BH₂⁶⁺ as a nearly isosceles triangle: a lower bound from the local energy, built term by term

An electron moves around these fixed nuclei, with positions (x, y, z) in bohr:
  1: charge 5 at (0, 0.01, 0)
  2: charge 1 at (−0.28, −0.35, 0)
  3: charge 1 at (0.22, −0.39, 0)
E is the ground-state energy. In atomic units, without the constant repulsion between the nuclei, H = −∇²/2 + V, where V is the sum over the nuclei of −(charge)/(distance from the nucleus). Write Δ for ∇².
A variational calculation with many Gaussians gives E ≈ −16.878 (computed). The task is to prove a lower bound without a basis set.

Terms that are alike share a coefficient, and are written as sums:
  Σ_A is over nucleus 1
  Σ_B is over nuclei 2 and 3
  Σ_K is over the pairs (1, 2) and (1, 3), 0.46 apart
  Σ_L is over the pair (2, 3), 0.50 apart
  Σ_T is over the triple (1, 2, 3)
Inside a sum, a, b and d are the electron's distances from the first, second and third nucleus. So |∇a| = 1 and Δa = 2/a, and c = ∇a·∇b is the cosine of the angle between the directions to the two nuclei. Also r² = x² + y² + z².

The local energy of φ = exp(−S) is
  W = Hφ/φ = V + ΔS/2 − |∇S|²/2.
For any state ψ, integration by parts gives ⟨ψ|H − W|ψ⟩ = ∫|∇ψ − ψ∇φ/φ|²/2 ≥ 0, so E ≥ inf W (Barta's inequality). Here S must be finite inside the region. It may have cusps, but no kink across a surface, which would add a delta function to W. W is concave in the coefficients of S, so optimizing them is a convex problem with one constraint for each configuration, and only a few constraints are active. Adding a multiple of f to S changes W at the rate Δf/2 − ∇S·∇f. It can raise the best bound by at most its coefficient times the sum of these rates, weighted by the active constraints' Lagrange multipliers. Limits are for ε → 0⁺. Where W diverges, the constraint is that its leading coefficient is not negative, and the rates are those of that coefficient. The rates use the printed coefficients. Multipliers and optimized values are only computed. The multipliers add up to 1, apart from those where W diverges, and negligible ones are left out. “Proved” means that W ≥ the bound was verified for all configurations by interval arithmetic on boxes, with 1/r as a coordinate far away, and with each pole bounded through its coefficient. Proved bounds are rounded down, and the gaps and their percentages come from the bounds and E as printed.

Start with S = α Σ_A(a) + β Σ_B(a), a product of orbitals on all the nuclei. W's poles at the nuclei must not be negative, so α ≥ 5 and β ≥ 1. But far away all the ∇a are parallel, so |∇S|² tends to at least 49, and the best bound is only −49/2. S needs each cusp only near its own nucleus.

Each new term comes from a scan of simple ones, with additive constants sized from the variational calculation. Every candidate in turn is added, with all the coefficients roughly optimized, and one is picked by how close its bound comes to the computed E, with a penalty for a long formula. The other candidates shown are sampled afterwards, favouring those that gain, but leaving out any that beat it or nearly tie. Pairs of the candidates shown are tried too, though some may be skipped. A pair is kept only if it looks clearly better than those tried that include the term picked and have no tiny coefficient. The search also tries dropping a term that it added earlier. These tries are reported only when they are adopted.

Round 1. About 130 candidates are tried for a term γf, including these:
  f = Σ_L(1/(0.2 + ab)), Δf = Σ_L(−2a/(b(0.2 + ab)²) − 2b/(a(0.2 + ab)²) − 2c/(0.2 + ab)² + 2a²/(0.2 + ab)³ + 2b²/(0.2 + ab)³ + 4abc/(0.2 + ab)³).
  f = Σ_B(√(0.2 + a²)), Δf = Σ_B(3/√(0.2 + a²) − a²/((0.2 + a²)√(0.2 + a²))).
  f = ln(10 Σ_A(exp(−2.5a)) + Σ_B(exp(−2.5a))).
  f = ln(2 Σ_A(exp(−6a)) + Σ_B(exp(−6a))).
  f = 1/(0.02 + r²), Δf = 8r²/(0.02 + r²)³ − 6/(0.02 + r²)².
  f = Σ_K(1/(a + b)), Δf = Σ_K(−2/(a(a + b)²) − 2/(b(a + b)²) + 4(1 + c)/(a + b)³).
  f = Σ_T(ln(a² + b² + d²)).
With all the coefficients optimized again:
  f | best γ | bound
  Σ_L(1/(0.2 + ab)) | −0.14 | −21.90
  Σ_B(√(0.2 + a²)) | −1.5 | −22.15
  ln(10 Σ_A(exp(−2.5a)) + Σ_B(exp(−2.5a))) | −1.7 | −17.13
  ln(2 Σ_A(exp(−6a)) + Σ_B(exp(−6a))) | −0.24 | −17.50
  1/(0.02 + r²) | no gain (meaning under about 1% of what is left to gain)
  Σ_K(1/(a + b)) | −0.016 | −23.07
  Σ_T(ln(a² + b² + d²)) | no gain
Keep ln(10 Σ_A(exp(−2.5a)) + Σ_B(exp(−2.5a))), so that S = α Σ_A(a) + β Σ_B(a) + γ ln(10 Σ_A(exp(−2.5a)) + Σ_B(exp(−2.5a))).
With γ = −1.72, β = 0.07 and α = 1.03, E ≥ −17.15 is proved, which leaves a gap of 0.27 to the computed E.
At the optimum, the active constraints are:
  (1) (−0.01, −0.16, 0.23), 0.29 from nucleus 1: multiplier 0.65
  (2) (0.01, 0.13, 0), 0.12 from nucleus 1: multiplier 0.33
  (3) (−0.32, −0.41, 0), 0.072 from nucleus 2: multiplier 0.02

Round 2. About 130 candidates are tried for a term δf, including these:
  f = Σ_K(ln(a + b)), Δf = Σ_K(2/(a(a + b)) + 2/(b(a + b)) − 2(1 + c)/(a + b)²).
  f = Σ_B(a²/(1 + a)), Δf = Σ_B(6/(1 + a) − 6a/(1 + a)² + 2a²/(1 + a)³).
  f = Σ_T(ln(a² + b² + d²)).
  f = Σ_K(a/(1 + b)), Δf = Σ_K(2/(a(1 + b)) − 2a/(b(1 + b)²) − 2c/(1 + b)² + 2a/(1 + b)³).
  f = Σ_K(ab/(a + b)), Δf = Σ_K(2a/(b(a + b)) + 2b/(a(a + b)) + 2c/(a + b) − 2a(2 + c)/(a + b)² − 2b(2 + c)/(a + b)² + 4ab(1 + c)/(a + b)³).
With all the coefficients optimized again:
  f | rates at (1), (2), (3) | weighted sum | best δ | bound
  Σ_K(ln(a + b)) | −4.9, −8.7, −3.3 | −6.1 | −0.035 | −16.947
  Σ_B(a²/(1 + a)) | 2.1, −3.1, 1.2 | 0.37 | 0.20 | −17.083
  Σ_T(ln(a² + b² + d²)) | 4.3, −11, −8.5 | −1.0 | no gain
  Σ_K(a/(1 + b)) | −2.3, 3.3, −9.6 | −0.60 | −0.25 | −17.030
  Σ_K(ab/(a + b)) | −1.75, 2.39, 4.14 | −0.27 | −0.023 | −17.131
Keep Σ_K(ln(a + b)), so that S = α Σ_A(a) + β Σ_B(a) + γ ln(10 Σ_A(exp(−2.5a)) + Σ_B(exp(−2.5a))) + δ Σ_K(ln(a + b)).
With δ = −0.035, γ = −1.73, β = 0.123 and α = 1.089, E ≥ −16.95 is proved, which leaves a gap of 0.072.
At the optimum, the active constraints are:
  (1) (−0.01, −0.11, 0.3), 0.32 from nucleus 1: multiplier 0.89
  (2) (−0.38, −0.47, 0), 0.16 from nucleus 2: multiplier 0.07
  (3) (−0.02, −0.15, 0), 0.16 from nucleus 1: multiplier 0.04
  (4) (ε, 0.01, 0), on nucleus 1: εW → α − 2.35γ + 4.38δ − 5 (to three digits), multiplier 2

Round 3. About 130 candidates are tried for a term ηf, including these:
  f = Σ_K(1/(a + b)).
  f = ln(0.03 Σ_A(exp(−2.5a)) + Σ_B(exp(−2.5a))).
  f = Σ_A(a²/(0.1 + a)), Δf = Σ_A(6/(0.1 + a) − 6a/(0.1 + a)² + 2a²/(0.1 + a)³).
  f = Σ_L((a − b)⁴), Δf = Σ_L(8(a − b)³/a − 8(a − b)³/b + 24(1 − c)(a − b)²).
  f = Σ_B(a²/(1 + a)).
  f = ln(0.5 Σ_A(exp(−10a)) + Σ_B(exp(−10a))).
With all the coefficients optimized again:
  f | rates at (1), (2), (3), (4) | weighted sum | best η | bound
  Σ_K(1/(a + b)) | 18, 20, −52, −9.6 | −3.9 | −0.0092 | −16.924
  ln(0.03 Σ_A(exp(−2.5a)) + Σ_B(exp(−2.5a))) | 1.6, −0.011, −13, −0.11 | 0.68 | 0.019 | −16.936
  Σ_A(a²/(0.1 + a)) | −1.7, −3.7, 2.1, 0 | −1.7 | −0.0037 | −16.941
  Σ_L((a − b)⁴) | 0.0000049, −0.61, 0.0018, 0 | −0.043 | no gain
  Σ_B(a²/(1 + a)) | 0.40, −0.35, 6.0, 0 | 0.57 | 0.011 | −16.941
  ln(0.5 Σ_A(exp(−10a)) + Σ_B(exp(−10a))) | 30, −9.1, 10, −9.6 | 7.3 | 0.0026 | −16.929
Keep Σ_K(1/(a + b)), so that S = α Σ_A(a) + β Σ_B(a) + γ ln(10 Σ_A(exp(−2.5a)) + Σ_B(exp(−2.5a))) + δ Σ_K(ln(a + b)) + η Σ_K(1/(a + b)).
With η = −0.009, δ = −0.063, γ = −1.733, β = 0.1464 and α = 1.12, E ≥ −16.925 is proved, which leaves a gap of 0.047.
At the optimum, the active constraints are:
  (1) (0.02, 0.22, 0), 0.21 from nucleus 1: multiplier 0.4
  (2) (−0.01, −0.15, 0.08), 0.18 from nucleus 1: multiplier 0.39
  (3) (−0.45, −0.55, 0), 0.26 from nucleus 2: multiplier 0.17
  (4) (0.004, 0.064, 0), 0.054 from nucleus 1: multiplier 0.04

Round 4. About 120 candidates are tried for a term ζf, including these:
  f = Σ_A(√(0.2 + a²)), Δf = Σ_A(3/√(0.2 + a²) − a²/((0.2 + a²)√(0.2 + a²))).
  f = ln(0.5 Σ_A(exp(−10a)) + Σ_B(exp(−10a))).
  f = Σ_L(1/(0.05 + ab)), Δf = Σ_L(−2a/(b(0.05 + ab)²) − 2b/(a(0.05 + ab)²) − 2c/(0.05 + ab)² + 2a²/(0.05 + ab)³ + 2b²/(0.05 + ab)³ + 4abc/(0.05 + ab)³).
  f = Σ_L(1/(0.2 + ab)).
With all the coefficients optimized again:
  f | rates at (1), (2), (3), (4) | weighted sum | best ζ | bound
  Σ_A(√(0.2 + a²)) | 0.52, 1.3, −3.3, 2.7 | 0.26 | 0.0036 | −16.923
  ln(0.5 Σ_A(exp(−10a)) + Σ_B(exp(−10a))) | 9.0, 14, 17, −120 | 7.2 | 0.0036 | −16.905
  Σ_L(1/(0.05 + ab)) | 32, −70, 89, 51 | 2.7 | no gain
  Σ_L(1/(0.2 + ab)) | 16.1, −25.5, 23.0, 18.8 | 1.2 | 0.0010 | −16.923
Keep ln(0.5 Σ_A(exp(−10a)) + Σ_B(exp(−10a))), so that S = α Σ_A(a) + β Σ_B(a) + γ ln(10 Σ_A(exp(−2.5a)) + Σ_B(exp(−2.5a))) + δ Σ_K(ln(a + b)) + η Σ_K(1/(a + b)) + ζ ln(0.5 Σ_A(exp(−10a)) + Σ_B(exp(−10a))).
With ζ = 0.0036, η = −0.009, δ = −0.064, γ = −1.818, β = 0.1393 and α = 0.9596, E ≥ −16.906 is proved, which leaves a gap of 0.028.
At the optimum, the active constraints are:
  (1) (0.01, 0.13, 0.21), 0.24 from nucleus 1: multiplier 0.4
  (2) (−0.01, −0.05, 0.09), 0.11 from nucleus 1: multiplier 0.31
  (3) (−0.45, −0.53, 0), 0.25 from nucleus 2: multiplier 0.2
  (4) (−0.16, −0.21, 0.13), 0.23 from nucleus 2: multiplier 0.09

Round 5. About 110 candidates are tried for a term κf, including these:
  f = ln(0.2 Σ_A(exp(−2.5a)) + Σ_B(exp(−2.5a))).
  f = Σ_A(a²/(0.1 + a)).
  f = Σ_L((a − b)⁴).
  f = Σ_L(ab/(a + b)), Δf = Σ_L(2a/(b(a + b)) + 2b/(a(a + b)) + 2c/(a + b) − 2a(2 + c)/(a + b)² − 2b(2 + c)/(a + b)² + 4ab(1 + c)/(a + b)³).
With all the coefficients optimized again:
  f | rates at (1), (2), (3), (4) | weighted sum | best κ | bound
  ln(0.2 Σ_A(exp(−2.5a)) + Σ_B(exp(−2.5a))) | 5.9, −6.9, 5.0, −7.2 | 0.57 | 0.017 | −16.8996
  Σ_A(a²/(0.1 + a)) | −0.87, 4.5, −3.9, −0.93 | 0.18 | 0.0031 | −16.9044
  Σ_L((a − b)⁴) | 0, 0.00039, −0.12, 0.35 | 0.0076 | no gain
  Σ_L(ab/(a + b)) | −1.3, 1.2, −1.3, 1.9 | −0.24 | −0.027 | −16.9000
Keep ln(0.2 Σ_A(exp(−2.5a)) + Σ_B(exp(−2.5a))), so that S = α Σ_A(a) + β Σ_B(a) + γ ln(10 Σ_A(exp(−2.5a)) + Σ_B(exp(−2.5a))) + δ Σ_K(ln(a + b)) + η Σ_K(1/(a + b)) + ζ ln(0.5 Σ_A(exp(−10a)) + Σ_B(exp(−10a))) + κ ln(0.2 Σ_A(exp(−2.5a)) + Σ_B(exp(−2.5a))).
With κ = 0.018, ζ = 0.0025, η = −0.01, δ = −0.0666, γ = −1.822, β = 0.1582 and α = 0.9521, E ≥ −16.901 is proved, which leaves a gap of 0.023.

In all, S = 0.9521 Σ_A(a) + 0.1582 Σ_B(a) − 1.822 ln(10 Σ_A(exp(−2.5a)) + Σ_B(exp(−2.5a))) − 0.0666 Σ_K(ln(a + b)) − 0.01 Σ_K(1/(a + b)) + 0.0025 ln(0.5 Σ_A(exp(−10a)) + Σ_B(exp(−10a))) + 0.018 ln(0.2 Σ_A(exp(−2.5a)) + Σ_B(exp(−2.5a)))
gives E ≥ −16.901. The gap is 0.14% of the binding energy, −E.